An organic radical with 10 nuclei, in a field

An electron spin 1/2 has H = 300 Sᶻ + Σ A S·I (model values, MHz) with 4 × ¹⁴N (I = 1, A = 20), 3 × ¹⁴N (I = 1, A = 4), 2 × ¹⁴N (I = 1, A = 1) and 1 × ²H (I = 1, A = −60). Bound the lowest energy E at M = Sᶻ + Σ Iᶻ = −13/2, −1/2 and 15/2.

Bounds are rounded outwards (lower ones down, upper ones up), and the pieces' minima and the coefficients in Hψ/ψ are rounded down. Gains and percentages come from the printed bounds.

A star of bonds has no sign problem, so by Perron–Frobenius each group's total spin K is maximal in the lowest state, K = (4, 3, 2, 1). Give each a piece A S·K + βSᶻ − μm, with m = Sᶻ + Kᶻ. These sum to H − μM if Σβ = 300 + 3μ, and then E ≥ μM + the sum of their minima. Their lower Breit–Rabi levels are −A/4 − μm − ½√(A²(K+½)² + 2Aβm + β²), or AK/2 ± β/2 − μm in the stretched states m = ±(K+½). With μ = 0, β = (246, 45, 9, 0) gives E ≥ −165.512 − 28.933 − 5.595 − 30.000 = −230.04 at every M.

Barta's bound is E ≥ min Hψ/ψ for any ψ > 0, with the off-diagonal elements made negative. View a group as 2K qubits with n up, and take ψ = Π zⁿ. To the diagonal energy, flip-flops add −Σ|A|z(2K − n)/2 with the electron up, and −Σ|A|n/(2z) with it down.

M = −13/2. The basis state Sᶻ = −1/2, Kᶻ = (0, −3, −2, −1) gives E ≤ −(300 − 4×3 − 1×2 + 60×1)/2 = −173. With μ = −10 the minima are:
  A = 20, β = 297.9, at m = −1/2: −5 − 5 − ½√(90² − 5958 + 297.9²) ≥ −160.737
  A = 4, β = 5, at m = −7/2 (stretched): 6 − 2.5 − 35 ≥ −31.500
  A = 1, β = −7.9, at m = −3/2: −0.25 − 15 − ½√(2.5² + 23.7 + 7.9²) ≥ −20.056
  A = −60, β = −25, at m = −3/2 (stretched): −30 + 12.5 − 15 ≥ −32.500
So E ≥ −160.737 − 31.500 − 20.056 − 32.500 + 65 = −179.793. With z = (3.2, 0.18, 0.04, 1), Hψ/ψ is at least:
  electron up, Σn = 3: −185.24 + 42n₁ + 2.36n₂ + 0.52n₃, least at (0, 0, 1, 2): −184.72
  electron down, Σn = 4: −133 − 13.125n₁ − 13.112n₂ − 13n₃, least at (4, 0, 0, 0): −185.5
So E ≥ −185.5 by Barta. Diagonalizing 50 states certifies [−179.7753, −179.7752], with ⟨Kᶻ⟩ ≈ (−0.06, −2.99, −2.00, −0.97).

M = −1/2. The basis state Sᶻ = −1/2, Kᶻ = (4, −1, −2, −1) gives E ≤ −(300 + 20×4 − 4×1 − 1×2 + 60×1)/2 = −217. With μ = −2.2 the minima are:
  A = 20, β = 227, at m = 7/2: −5 + 7.7 − ½√(90² + 31780 + 227²) ≥ −148.470
  A = 4, β = 72, at m = −3/2: −1 − 3.3 − ½√(14² − 864 + 72²) ≥ −37.901
  A = 1, β = 0.4, at m = −5/2 (stretched): 1 − 0.2 − 5.5 ≥ −4.700
  A = −60, β = −6, at m = −3/2 (stretched): −30 + 3 − 3.3 ≥ −30.300
So E ≥ −148.470 − 37.901 − 4.700 − 30.300 + 1.1 = −220.271. With z = (3.77, 3.08, 1, 1), Hψ/ψ is at least:
  electron up, Σn = 9: −267.56 + 47.7n₁ + 8.16n₂ + n₃, least at (0, 3, 4, 2): −239.08
  electron down, Σn = 10: −133 − 12.653n₁ − 2.65n₂ − n₃, least at (8, 2, 0, 0): −239.524
So E ≥ −239.524 by Barta. Diagonalizing 191 states certifies [−219.2610, −219.2609], with ⟨Kᶻ⟩ ≈ (3.98, −0.99, −2.00, −0.99).

M = 15/2. The basis state Sᶻ = −1/2, Kᶻ = (4, 3, 2, −1) gives E ≤ −(300 + 20×4 + 4×3 + 1×2 + 60×1)/2 = −227. With μ = 0 the minima are:
  A = 20, β = 246, at m = 7/2: −5 − ½√(90² + 34440 + 246²) ≥ −165.512
  A = 4, β = 45, at m = 5/2: −1 − ½√(14² + 900 + 45²) ≥ −28.933
  A = 1, β = 9, at m = 3/2: −0.25 − ½√(2.5² + 27 + 9²) ≥ −5.595
  A = −60, β = 0, at m = −3/2 (stretched): −30 + 0 ≥ −30.000
So E ≥ −165.512 − 28.933 − 5.595 − 30.000 = −230.04. With z = (12.36, 65.78, 266.1, 1), Hψ/ψ is at least:
  electron up, Σn = 17: −2237.36 + 133.6n₁ + 133.56n₂ + 133.55n₃, least at (5, 6, 4, 2): −233.8
  electron down, Σn = 18: −133 − 10.81n₁ − 2.031n₂ − 0.502n₃, least at (8, 6, 4, 0): −233.674
So E ≥ −233.8 by Barta. Diagonalizing 29 states certifies [−229.06825, −229.06824], with ⟨Kᶻ⟩ ≈ (3.99, 3.00, 2.00, −0.99).

Each bound's distance from the upper end of E's enclosure, relative to that end's gain below the basis state. The last two bounds optimize a log ψ that is quadratic in the n's:
M | gain | pieces | Barta | quadratic, lower | quadratic, upper
−13/2 | 6.7752 | 0.26% | 84% | −179.7753 (<0.01%) | −179.7752 (<0.01%)
−1/2 | 2.2609 | 45% | 896% | −219.89 (28%) | −219.2597 (0.053%)
15/2 | 2.06824 | 47% | 229% | −229.06833 (<0.01%) | −229.06823 (<0.01%)